Rydberg blockade on a 14-site patch of the square lattice, at detuning Δ = −1

14 atoms sit on a square grid of spacing 1 (dots are empty):
  1  .  2
  3  .  4
  5  6  7
  8  9 10
 11  . 12
 13  . 14
A radius of 2.1 blockades 37 pairs. No such pair may be doubly excited. In units of half the Rabi frequency, H = −Σ σˣᵢ − Δk on the allowed configurations, where k counts excited atoms and Δ = −1. Bound the lowest energy E₀.

Bounds, including those on Hψ/ψ, ⟨k⟩ and the cliques' levels, are rounded outwards (lower ones down, upper ones up). Widths come from the printed bounds.

Keeping the blockade only inside the cliques {1,3,5}, {2,4}, {6,7,9,10}, {8,11,13}, {12,14} enlarges the space, which can only lower the energy. Each clique is then a superatom whose drive grows as √size, with lowest level −(−1 + √(1 + 4×4))/2 > −1.562, −(−1 + √(1 + 4×3))/2 > −1.303 and −(−1 + √(1 + 4×2))/2 = −1, so E₀ ≥ −1.562 − 2×1.303 − 2×1 = −6.168.

Off-diagonal elements are ≤ 0, so E₀ ≥ min Hψ/ψ for any ψ > 0 (Barta). The N(k) configurations with k excitations leave at most F(k) atoms free to be excited. Take ψ = 0.41ᵏ. Then Hψ/ψ (last column) is lowest for an excited set that leaves the most free:
k | N | such a set | its free atoms | F | −k/0.41 + k − 0.41F ≥
0 | 1 | {} | {1…14} | 14 | −5.74
1 | 14 | {1} | {4,6…14} | 10 | −5.54
2 | 54 | {1,4} | {8,9,11,12,13,14} | 6 | −5.34
3 | 68 | {1,4,14} | {8,9,11} | 3 | −5.55
4 | 22 | {1,4,8,12} | {} | 0 | −5.76
So this ψ gives E₀ ≥ −5.76. From above, ψ = 0.35ᵏ weights the rows by N×0.1225ᵏ ≈ 1, 1.72, 0.810, 0.125, 0.00495. The unrounded weights give ⟨k⟩ ≥ 1.0205, so E₀ ≤ −(−1 + 2/0.35)⟨k⟩ ≤ −4.81.

Now let ψ be any function of k. Barta gives E₀ ≥ −5.52 if every ratio r(k) = ψ(k+1)/ψ(k) has F(k)r(k) ≤ 5.52 + k − k/r(k−1). Rounding each down:
  r(0) = 5.52/14 → 0.394
  r(1) = (5.52 + 1 − 1/0.394)/10 → 0.398
  r(2) = (5.52 + 2 − 2/0.398)/6 → 0.415
  r(3) = (5.52 + 3 − 3/0.415)/3 → 0.43
and finally 5.52 + 4 − 4/0.43 ≈ 0.22 ≥ 0. This is a tridiagonal eigenproblem with squared off-diagonals (k+1)F(k) = 14, 20, 18, 12. Rayleigh's upper bound replaces F(k) by its mean (k+1)N(k+1)/N(k), giving 14, 2²×54/14 ≈ 15.4, 3²×68/54 ≈ 11.3, 4²×22/68 ≈ 5.18.

Barta's and Rayleigh's bounds, each optimized separately, with parameters counted after symmetry and widths relative to the 4.8905 that driving provably gains:
  ψ(k), from the two tridiagonal eigenvalues (4 parameters): [−5.5138, −4.8294], 14%
  a factor per excited atom (4 parameters): [−5.6740, −4.8783], 16%
  × a function of k (7 parameters): [−5.0926, −4.8841], 4.3%
  × a factor per free atom (11 parameters): [−4.9290, −4.8902], 0.79%
  × pair factors at distance 2 in the blockade graph (20 parameters): [−4.9109, −4.8903], 0.42%
  eigenvector (all 159 configurations): [−4.8906, −4.8905]

Elsewhere ψ(k) gives [−2.91, −2.71] at Δ = −4, [−7.15, −6.13] at Δ = 0, [−12.06, −10.56] at Δ = 2 and [−80.60, −80.25] at Δ = 20. For large Δ the ends approach −4Δ − 12/Δ and −4Δ − 5.18/Δ.